The saturation field of a Heisenberg magnet on an infinite decorated chain of five sites per cell

Site i has spin sᵢ and spin vector Sᵢ (ħ = 1). H is the sum of h over all shifts of the site numbers by multiples of 5. When −BΣᵢ Sᵢᶻ is added, the fully polarized state is a ground state exactly when B ≥ B*. Enclose B* for
  (a) h = S₁·S₂ + S₁·S₃ + S₂·S₄ + S₃·S₅ + S₃·S₆ + S₄·S₅ + S₄·S₉ + S₄·S₁₀ + S₅·S₈, with spin 1/2 on sites 1 and 3; 3/2 on sites 2, 4 and 5
  (b) h = S₁·S₂ + S₁·S₃ + S₂·S₄ + S₃·S₅ + S₃·S₆ + S₄·S₅ + S₄·S₉ + S₄·S₁₀ + S₅·S₈, with spin 3/2 on sites 1 and 4; 1/2 on sites 2, 3 and 5
  (c) h = 2S₁·S₂ + 2S₁·S₃ + 2S₂·S₄ + S₃·S₅ + 2S₃·S₆ + 2S₄·S₅ + 2S₄·S₉ + 2S₄·S₁₀ + S₅·S₈, with all spins 1/2

Bounds are rounded outwards (lower ones down, upper ones up). Percentages come from the rounded numbers as printed.

(a) Put nᵢ = sᵢ − Sᵢᶻ ≥ 0 and let J be the couplings. Counted from the polarized state, the energy is Σ Jnᵢnⱼ + Σ (B − Σⱼ Jsⱼ)nᵢ plus the transverse exchange. With |A|² = A†A, that exchange is the cross part of W/2, where
  W = |S₁⁺ + S₂⁺|² + |S₁⁺ + S₃⁺|² + (1/4)|4S₂⁺ + S₄⁺|² + |S₃⁺ + S₅⁺|² + |S₃⁺ + S₆⁺|² + |S₅⁺ + S₈⁺|² + |S₄⁺ + S₉⁺ + S₁₀⁺|² + translates.
The rest of W is Σ κᵢSᵢ⁻Sᵢ⁺, and Sᵢ⁻Sᵢ⁺ = nᵢ(2sᵢ + 1 − nᵢ) ≤ 2sᵢnᵢ. Both W and Σ Jnᵢnⱼ are nonnegative and can be dropped. So no number of flips lowers the energy once B ≥ Σⱼ Jsⱼ + κᵢsᵢ at every site:
site | Σⱼ Jsⱼ | κᵢ | field
1 | 5/2 | 1 + 1 + 1 = 3 | 4
2 | 2 | 1 + 4 = 5 | 19/2
3 | 4 | 1 + 1 + 1 + 1 = 4 | 6
4 | 15/2 | 1/4 + 1 + 1 = 9/4 | 87/8
5 | 4 | 1 + 1 + 1 = 3 | 17/2
So B* ≤ 87/8.

One magnon, made by Σ uᵢSᵢ⁻, lowers the energy if B < Σ Jsᵢsⱼ(uᵢ − uⱼ)²/Σ sᵢuᵢ². With u = (0, −1, 0, 5, 0), changing sign from cell to cell,
  B* ≥ [(3/4)·1² + (9/4)·6² + (9/2)·5² + (9/4)·10²]/[(3/2)·1² + (3/2)·5²] = 43/4 = 10.75.

Hence 10.75 ≤ B* ≤ 10.875, a gap of 1.2% of the lower bound.

(b) Now
  W = |S₁⁺ + S₂⁺|² + |S₁⁺ + S₃⁺|² + (1/4)|4S₂⁺ + S₄⁺|² + |S₃⁺ + S₅⁺|² + |S₃⁺ + S₆⁺|² + |S₅⁺ + S₈⁺|² + |S₄⁺ + S₉⁺ + S₁₀⁺|² + translates.
It is enough that B reach these fields:
site | Σⱼ Jsⱼ | κᵢ | field
1 | 3/2 | 1 + 1 + 1 = 3 | 6
2 | 3 | 1 + 4 = 5 | 11/2
3 | 4 | 1 + 1 + 1 + 1 = 4 | 6
4 | 9/2 | 1/4 + 1 + 1 = 9/4 | 63/8
5 | 4 | 1 + 1 + 1 = 3 | 11/2
So B* ≤ 63/8.

With u = (0, −1, 0, 3, 0), changing sign from cell to cell,
  B* ≥ [(3/4)·1² + (3/4)·4² + (3/2)·3² + (9/4)·6²]/[(1/2)·1² + (3/2)·3²] = 429/56 ≥ 7.6607.

Hence 7.6607 ≤ B* ≤ 7.875, a gap of 2.8% of the lower bound.

(c) Now
  W = 2|S₁⁺ + S₂⁺|² + 2|S₁⁺ + S₃⁺|² + (1/2)|4S₂⁺ + S₄⁺|² + |S₃⁺ + S₅⁺|² + 2|S₃⁺ + S₆⁺|² + |S₅⁺ + S₈⁺|² + 2|S₄⁺ + S₉⁺ + S₁₀⁺|² + translates.
It is enough that B reach these fields:
site | Σⱼ Jsⱼ | κᵢ | field
1 | 3 | 2 + 2 + 2 = 6 | 6
2 | 2 | 2 + 8 = 10 | 7
3 | 3 | 2 + 1 + 2 + 1 = 6 | 6
4 | 5 | 1/2 + 2 + 2 = 9/2 | 29/4
5 | 3 | 1 + 1 + 2 = 4 | 5
So B* ≤ 29/4.

With u = (0, −1, 0, 5, 0), changing sign from cell to cell,
  B* ≥ [(1/2)·1² + (1/2)·6² + 5² + (1/2)·10²]/[(1/2)·1² + (1/2)·5²] = 187/26 ≥ 7.1923.

Hence 7.1923 ≤ B* ≤ 7.25, a gap of 0.80% of the lower bound.